Ten quantum particles joined as a tree with five leaves: bounds from springs

Ten distinguishable particles of mass 1 move in the three-dimensional continuum at zero total momentum. They are bonded along 1–2, 1–3, 2–4, 2–6, 2–8, 2–10, 4–5, 6–7, 8–9, and H = Σpᵢ²/2mᵢ + Σ_bonds v(r), with ħ = 1. Bound the ground-state energy E for v = √r and v = r⁴.

Bounds are rounded outwards (lower ones down, upper ones up), and the constants in their formulas in the safe direction. Percentages come from the printed numbers.

If the kinetic energy is at least Σap², with each p conjugate to its bond, then E is at least the sum of the lowest levels e(a) of ap² + v. The naive split divides each particle's 1/2m equally among its bonds. Any springs kr²/2 on the bonds give a split that wastes nothing: if their ground state has ⟨r²⟩ = (3/2)D on a bond, then a = kD²/2 and p = Σₗ⟨rₗ·r⟩pₗ/⟨r²⟩ (optimized Hall–Post). In the tables D, a and e are rounded down in turn, and sums count each bond of a row. For k = 1 the normal modes' z = ω² solve (z − 2)(z² − 3z + 1)³(z² − 7z + 5) = 0, and are 0.382, 0.382, 0.382, 0.807, 2, 2.62, 2.62, 2.62, 6.19, so Σω = ΣD ≈ 11.51.
bonds | naive a | D | a
1–2, 2–4, 2–6, 2–8 | 1/4 + 1/10 = 7/20 | 1.20491 | 0.72590
1–3, 4–5, 6–7, 8–9 | 1/4 + 1/2 = 3/4 | 1.35160 | 0.91341
2–10 | 1/10 + 1/2 = 3/5 | 1.28337 | 0.82351

For v = √r, scaling gives e(a) ≥ 1.83339 a^(1/5). The best springs obey k ∝ 1/D^(3/4), solved by iteration (0.1 s) and rounded.
bond | naive e | e at k = 1 | tuned k | D | a | e
1–2 (×4) | 1.486 | 1.71961 | 1 | 1.21036 | 0.73248 | 1.72271
1–3 (×4) | 1.730 | 1.80047 | 0.88 | 1.43565 | 0.90688 | 1.79789
2–10 | 1.655 | 1.76355 | 0.94 | 1.32055 | 0.81961 | 1.76187
Summing over bonds gives E ≥ 14.519 (naive), 15.84387 (k = 1) and 15.84427 (tuned k). Parabolas α + 0.161 kr²/2 that touch v lie above it, so envelope theory gives Σα + (3/2)Σω ≤ 10.062 + 16.705 × √0.161, and E ≤ 16.765. A Gaussian with variances sD has ⟨H⟩ ≤ 4.1761/s + 11.897 s^(1/4), so E ≤ 15.916 at s = 1.31. Write it as exp(−ρ²/4s). Any function of this hyperradius ρ sees at most −0.61869∇² + 5.2557 √ρ in 27 dimensions, the operator that reproduces those terms, so E ≤ 15.906. On a tree, a product of two-body ground states has no cross terms, so E ≤ 9 e(1) ≤ 16.501, as e(1) ≤ 1.8334.
Thus 15.84427 ≤ E ≤ 15.906. Relative to the best upper bound, the three splits fall short by 8.7%, 0.39% and 0.39%, and the envelope misses by 5.4%. Tuning the springs closes under 1% of the gap left at k = 1.

For v = r⁴, scaling gives e(a) ≥ 3.79967 a^(2/3). The best springs obey k ∝ D, solved by iteration (0.08 s) and rounded.
bond | naive e | e at k = 1 | tuned k | D | a | e
1–2 (×4) | 1.887 | 3.0690 | 0.92 | 1.25228 | 0.72137 | 3.0562
1–3 (×4) | 3.136 | 3.5770 | 1 | 1.35463 | 0.91751 | 3.5877
2–10 | 2.703 | 3.3382 | 0.97 | 1.30576 | 0.82692 | 3.3475
Summing over bonds gives E ≥ 22.795 (naive), 29.9222 (k = 1) and 29.9231 (tuned k). Parabolas α + 4.05 kr²/2 that touch v lie below it, so envelope theory gives Σα + (3/2)Σω ≥ −8.536 + 16.940 × √4.05, and E ≥ 25.555. A Gaussian with variances sD has ⟨H⟩ ≤ 4.2351/s + 229.78 s², so E ≤ 30.301 at s = 0.21. Functions of its hyperradius see at most −0.62743∇² + 0.29347 ρ⁴ in 27 dimensions, so E ≤ 30.232. On a tree, a product of two-body ground states has no cross terms, so E ≤ 9 e(1) ≤ 34.198, as e(1) ≤ 3.79968.
Thus 29.9231 ≤ E ≤ 30.232. Relative to the best upper bound, the three splits fall short by 25%, 1.0% and 1.0%, and the envelope misses by 15%. Tuning the springs closes under 1% of the gap left at k = 1.